Three charges in a plane: finding a lower bound with a short, complete proof

Particles 1 and 2 move in the xy plane with masses 1 and 4 and charges −1 and −1, around a fixed particle 3 of charge 2. The distances of 1 and 2 from 3 are a and b, and from each other u. Throughout, ∇² stands for Σ∇ᵢ²/mᵢ and ∇f·∇g for Σ∇ᵢf·∇ᵢg/mᵢ, summed over the moving particles. E is the ground-state energy. In units with ħ = 1, in which the Coulomb energy of unit charges at unit distance is 1,
  H = −∇²/2 + V, with V = −2/a − 2/b + 1/u.
A large variational calculation gives E ≈ −34.2713 (computed), and the continuum starts at −32. The task is to prove a lower bound without a basis set.

The configurations are |a − b| ≤ u ≤ a + b. The cosines of the triangle's angles at 1, 2 and 3 are c₁ = (a² + u² − b²)/(2au), c₂ = (b² + u² − a²)/(2bu) and c = (a² + b² − u²)/(2ab). The lowest state is unique and has no nodes, so it is a function of a, b and u. With Δ = ∇²,
  |∇a|² = 1, |∇b|² = 1/4, |∇u|² = 5/4, ∇a·∇b = 0, ∇a·∇u = c₁, ∇b·∇u = c₂/4, Δa = 1/a, Δb = 1/(4b), Δu = 5/(4u).

The local energy of φ = exp(−S) is
  W = Hφ/φ = V + ΔS/2 − |∇S|²/2.
For any state ψ of this form, integration by parts gives ⟨ψ|H − W|ψ⟩ = ∫|∇ψ − ψ∇φ/φ|²/2 ≥ 0, so E ≥ inf W (Barta's inequality). Here S must be finite inside the region. It may have cusps, but no kink across a surface, which would add a delta function to W. To be checked by hand, the proof must be short, so allow at most 30 terms in the numerator of W minus a constant, as one fraction in a, b and u. Limits are for ε → 0⁺. Proved bounds are rounded outwards.

A beam search adds simple terms to S one at a time, within that limit, with constants sized from the variational calculation. At each step it keeps up to three forms of S, judged by their gap to the computed E and the length of the numerator, and in all it tries about 40. The steps below retrace the winning form, and show in hindsight that all but the last fall short of the final bound. Each new term is compared with others that are picked afterwards, from those that do clearly worse, or from the best few of those that are too long for the search.

Start with S = αa + βb, for which
  W = (α − 4)/(2a) + (β − 16)/(8b) + 1/u − α²/2 − β²/8.
A search over simple configurations finds a few that bound inf W from above.
  At a = 0.1 + ε, b = ε, u = 0.1 (particle 2 at 3, in line on the same side of 3), εW tends to C₁ = β/8 − 2, which must not be negative.
  At a = 0.1, b = 1/ε + 0.1, u = 1/ε (particle 2 far away, in line on the same side of 3), W tends to W₁ = −α²/2 − β²/8 + 5α − 20.
So inf W ≤ W₁ + 27C₁ = −α²/2 − β²/8 + 5α + 27β/8 − 74 = −1239/32 − (α − 5)²/2 − (2β − 27)²/32. Whatever the coefficients, that is at most −38.7.

Some candidates for a term γf, with all the coefficients optimized (computed):
  f | terms in the numerator | best γ | inf W
  ln(0.5 + u²) | 20 | no gain (meaning under about 1% of what is left to gain)
  b²/(0.1 + b) | 16 | no gain
  ab/(0.3 + a + b) | 40 | no gain
  ab/(a + b) | 16 | 1.1 | −37.5
The winning form has f = ab/(a + b), for which Δf = (a − b)(a³ − 4b³)/(4ab(a + b)³), so that S = αa + βb + γab/(a + b).
The optimum has α ≈ 3.31, β ≈ 14.9 and γ ≈ 1.06. To leave room to round the coefficients, aim for E ≥ −38.

Round the coefficients to fractions one at a time, optimizing the rest again. Repeat with larger denominators, and keep the shortest proof found. With S = 10a/3 + 15b + ab/(a + b),
  ∂S/∂a = 10/3 + b/(a + b) − ab/(a + b)² = (10a² + 20ab + 13b²)/(3(a + b)²)
  ∂S/∂b = 15 + a/(a + b) − ab/(a + b)² = (16a² + 30ab + 15b²)/(a + b)²
  ∂S/∂u = 0
  ΔS = 10/(3a) + 15/(4b) + a/(4b(a + b)) + b/(a(a + b)) − 3a/(4(a + b)²) − 3b/(a + b)² + 5ab/(2(a + b)³)
Multiply W + 38 by D = 72abu(a + b)⁴, which is positive, one part at a time:
  D(V + 38) = 72a⁵b − 144a⁵u + 288a⁴b² − 720a⁴bu + 432a³b³ − 1440a³b²u + 288a²b⁴ − 1440a²b³u + 72ab⁵ − 720ab⁴u − 144b⁵u + 2736a⁵bu + 10944a⁴b²u + 16416a³b³u + 10944a²b⁴u + 2736ab⁵u
  DΔS/2 = 144a⁵u + 660a⁴bu + 1281a³b²u + 1224a²b³u + 615ab⁴u + 156b⁵u
  D|∇S|²/2 = 4abu(10a² + 20ab + 13b²)² + 9abu(16a² + 30ab + 15b²)²
    = 2704a⁵bu + 10240a⁴b²u + 15060a³b³u + 10180a²b⁴u + 2701ab⁵u
  N = D(W + 38) = 72a⁵b + 288a⁴b² − 60a⁴bu + 432a³b³ − 159a³b²u + 288a²b⁴ − 216a²b³u + 72ab⁵ − 105ab⁴u + 12b⁵u + 32a⁵bu + 704a⁴b²u + 1356a³b³u + 764a²b⁴u + 35ab⁵u
Take out squares, and factors that can't be negative in any configuration:
  N = b²(7a² + 10ab + 11bu)(b − 2a)² + ab(60a³ + 159a²b + 260ab² + 61b³)(a + b − u) + 12a⁵b + 41a⁴b² + a³b³ + ab⁵ + b⁵u + 32a⁵bu + 704a⁴b²u + 1356a³b³u + 764a²b⁴u + 35ab⁵u
In the final forms, every term is a product of squares and of factors that are nonnegative in the allowed ranges, so W ≥ −38 everywhere, and E ≥ −38.